Building a superpotential for the log-cosh potential, one function at a time

In the continuum in three dimensions, H = −∇² + V(r) (ħ = 1, mass ½), with V(r) = 3 ln(cosh(r)). Bound the lowest level E with ℓ = 0 and with ℓ = 1 by factorizing H. Errors are relative to the kinetic energy.

Bounds are rounded outwards (lower ones down, upper ones up). Errors come from the printed numbers, unless stated otherwise.

For ℓ = 0 and any φ(r), let A = d/dr − 1/r + φ. On reduced radial functions H = A†A + L, where L = V + φ′ + 2φ/r − φ², so E ≥ inf L (Barta), as A†A ≥ 0. If the solution of Au = 0 has a finite norm and energy, it gives the upper bound ⟨L⟩. Maximizing inf L is a convex problem. Of 32 candidate terms, each step adds the one that does best and can be rounded and proved in interval arithmetic, with near ties going to the shorter formula. A few of the others, picked by rank, are compared with it, using unrounded and uncertified optima. The tables give each step's bounds, L at a few radii, and the time to round and prove the lower bound. Errors are measured from the middle of the node count's interval.

1. Alone, r e^(−0.04r²) leaves an error of 3.7%. Using r/(25 + r²) instead would make it 1.1 times as large, and using r e^(−0.2r) instead would make it 2.1 times as large. With φ = 1.053r e^(−0.04r²), L = 3 ln(cosh(r)) + 3.159e^(−0.04r²) − 0.08424r²e^(−0.04r²) − 1.108809r²e^(−0.08r²) ≥ 3.158, tightest at r ≈ 0 and 2.0.
2. Adding r e^(−0.2r) removes 73% of the error. That gain would be 99% as large with r/√(0.25 + r²), 89% with e^(−0.2r) and 64% with r e^(−4r²). With φ = 0.84r e^(−0.04r²) + 0.242r e^(−0.2r), L = 3 ln(cosh(r)) + 0.726e^(−0.2r) − 0.0484r e^(−0.2r) + 2.52e^(−0.04r²) − 0.0672r²e^(−0.04r²) − 0.058564r²e^(−0.4r) − 0.40656r²e^(−0.04r(5 + r)) − 0.7056r²e^(−0.08r²) ≥ 3.197, tightest at r ≈ 0.57 and 1.5.
3. Adding r/(25 + r²) removes 71% of the error. That gain would be 91% as large with r e^(−0.5r), under 1% with e^(−2r) and under 1% with a constant. With φ = −1.24r e^(−0.04r²) + 0.28r e^(−0.2r) + 51.29r/(25 + r²), φ′ = 0.0496(2r² − 25)e^(−0.04r²) + 0.056(5 − r)e^(−0.2r) − 51.29(5 + r)(r − 5)/(25 + r²)² and L ≥ 3.2072, tightest at r ≈ 0.71, 1.7 and 6.2.
4. Adding r e^(−4r²) removes 34% of the error. That gain would be 54% as large with r/√(0.04 + r²). With φ = −1.24r e^(−0.04r²) + 0.29r e^(−0.2r) + 51.063r/(25 + r²) − 0.01r e^(−4r²), φ′ = 0.0496(2r² − 25)e^(−0.04r²) + 0.058(5 − r)e^(−0.2r) − 51.063(5 + r)(r − 5)/(25 + r²)² + 0.01(8r² − 1)e^(−4r²) and L ≥ 3.2086, tightest at r ≈ 0.51 and 1.6.
5. Adding r e^(−0.5r) removes 54% of the error. That gain would be 83% as large with r/√(25 + r²). With φ = −1.04r e^(−0.04r²) + 1.2r e^(−0.2r) + 32.36r/(25 + r²) − 0.015r e^(−4r²) − 0.3577r e^(−0.5r), φ′ = 0.0416(2r² − 25)e^(−0.04r²) + 0.24(5 − r)e^(−0.2r) − 32.36(5 + r)(r − 5)/(25 + r²)² + 0.015(8r² − 1)e^(−4r²) + 0.17885(r − 2)e^(−0.5r) and L ≥ 3.2101, tightest at r ≈ 0.92 and 1.9.

A validated node count gives 3.21137039 < E < 3.21137040, with a kinetic energy near 1.43.
step | lower | error | upper | error | L(0.2) | L(0.63) | L(1.1) | L(1.7) | L(3) | time
1 | 3.158 | 3.7% | u ∉ L² | – | 3.166 | 3.210 | 3.231 | 3.173 | 3.746 | 50 ms
2 | 3.197 | 1.0% | u ∉ L² | – | 3.215 | 3.198 | 3.202 | 3.200 | 3.932 | 90 ms
3 | 3.2072 | 0.29% | 3.211391 | 0.0014% | 3.2376 | 3.2078 | 3.2102 | 3.2072 | 3.333 | 0.2 s
4 | 3.2086 | 0.19% | 3.211400 | 0.0021% | 3.2168 | 3.2087 | 3.2095 | 3.2089 | 3.347 | 0.2 s
5 | 3.2101 | 0.089% | 3.2113725 | 0.00015% | 3.2148 | 3.2113 | 3.2107 | 3.2107 | 3.2546 | 0.3 s

Refitting without one term multiplies the final unrounded error by 2.1 (r e^(−0.04r²)), 2.9 (r e^(−0.2r)), 1.7 (r/(25 + r²)), 3.0 (r e^(−4r²)) and 2.2 (r e^(−0.5r)). At step 3 the dual optimum (uncertified), the lowest-energy distribution that these terms can't rule out, puts probabilities 0.5560, 0.4435 and 0.0005 at r ≈ 0.721, 1.69 and 6.20. Its ⟨r⟩ ≈ 1.15 and ⟨V⟩ ≈ 1.78 compare with the true 1.15 and 1.78.

For ℓ = 1, L = V + φ′ + 4φ/r − φ².

1. Alone, r/(25 + r²) leaves an error of 2.8%. Using r e^(−0.04r²) instead would make it 1.1 times as large, and using r e^(−0.2r) instead would make it 2.2 times as large. With φ = 25.24r/(25 + r²), L = 3 ln(cosh(r)) + 126.2/(25 + r²) − 687.5376r²/(25 + r²)² ≥ 5.048, tightest at r ≈ 0 and 2.2. Here u = r² (25 + r²)^(−12.62).
2. Adding r e^(−r²) removes 61% of the error. That gain would be 95% as large with r e^(−2r). With φ = 24.7r/(25 + r²) + 0.03r e^(−r²), L = 3 ln(cosh(r)) + 123.5/(25 + r²) − 659.49r²/(25 + r²)² + 0.15e^(−r²) − 0.06r²e^(−r²) − 1.482r²e^(−r²)/(25 + r²) − 0.0009r²e^(−2r²) ≥ 5.085, tightest at r ≈ 0.67 and 1.8. Here u = r² (25 + r²)^(−12.35) exp(0.015e^(−r²)).
3. Adding r e^(−0.04r²) removes 82% of the error. That gain would be 65% as large with r/√(25 + r²). With φ = 55r/(25 + r²) + 0.038r e^(−r²) − 1.2093r e^(−0.04r²), φ′ = −55(5 + r)(r − 5)/(25 + r²)² + 0.038(1 − 2r²)e^(−r²) + 0.048372(2r² − 25)e^(−0.04r²) and L ≥ 5.1044, tightest at r ≈ 1.1 and 2.1.

A validated node count gives 5.1085970 < E < 5.1085971, with a kinetic energy near 2.19.
step | lower | error | upper | error | L(0.5) | L(1) | L(1.6) | L(2.2) | L(3) | time
1 | 5.048 | 2.8% | 5.10945 | 0.039% | 5.089 | 5.138 | 5.102 | 5.049 | 5.287 | 30 ms
2 | 5.085 | 1.1% | 5.1108 | 0.10% | 5.086 | 5.088 | 5.088 | 5.108 | 5.426 | 70 ms
3 | 5.1044 | 0.19% | 5.108625 | 0.0013% | 5.1238 | 5.1050 | 5.1072 | 5.1049 | 5.1577 | 0.1 s

At step 3 the dual optimum (uncertified), the lowest-energy distribution that these terms can't rule out, puts probabilities 0.4951, 0.5037 and 0.0012 at r ≈ 1.08, 2.11 and 6.12. Its ⟨r⟩ ≈ 1.60 and ⟨V⟩ ≈ 2.92 compare with the true 1.60 and 2.91.

These factorizations alone put the excitation energy between 1.8930 and 1.8986.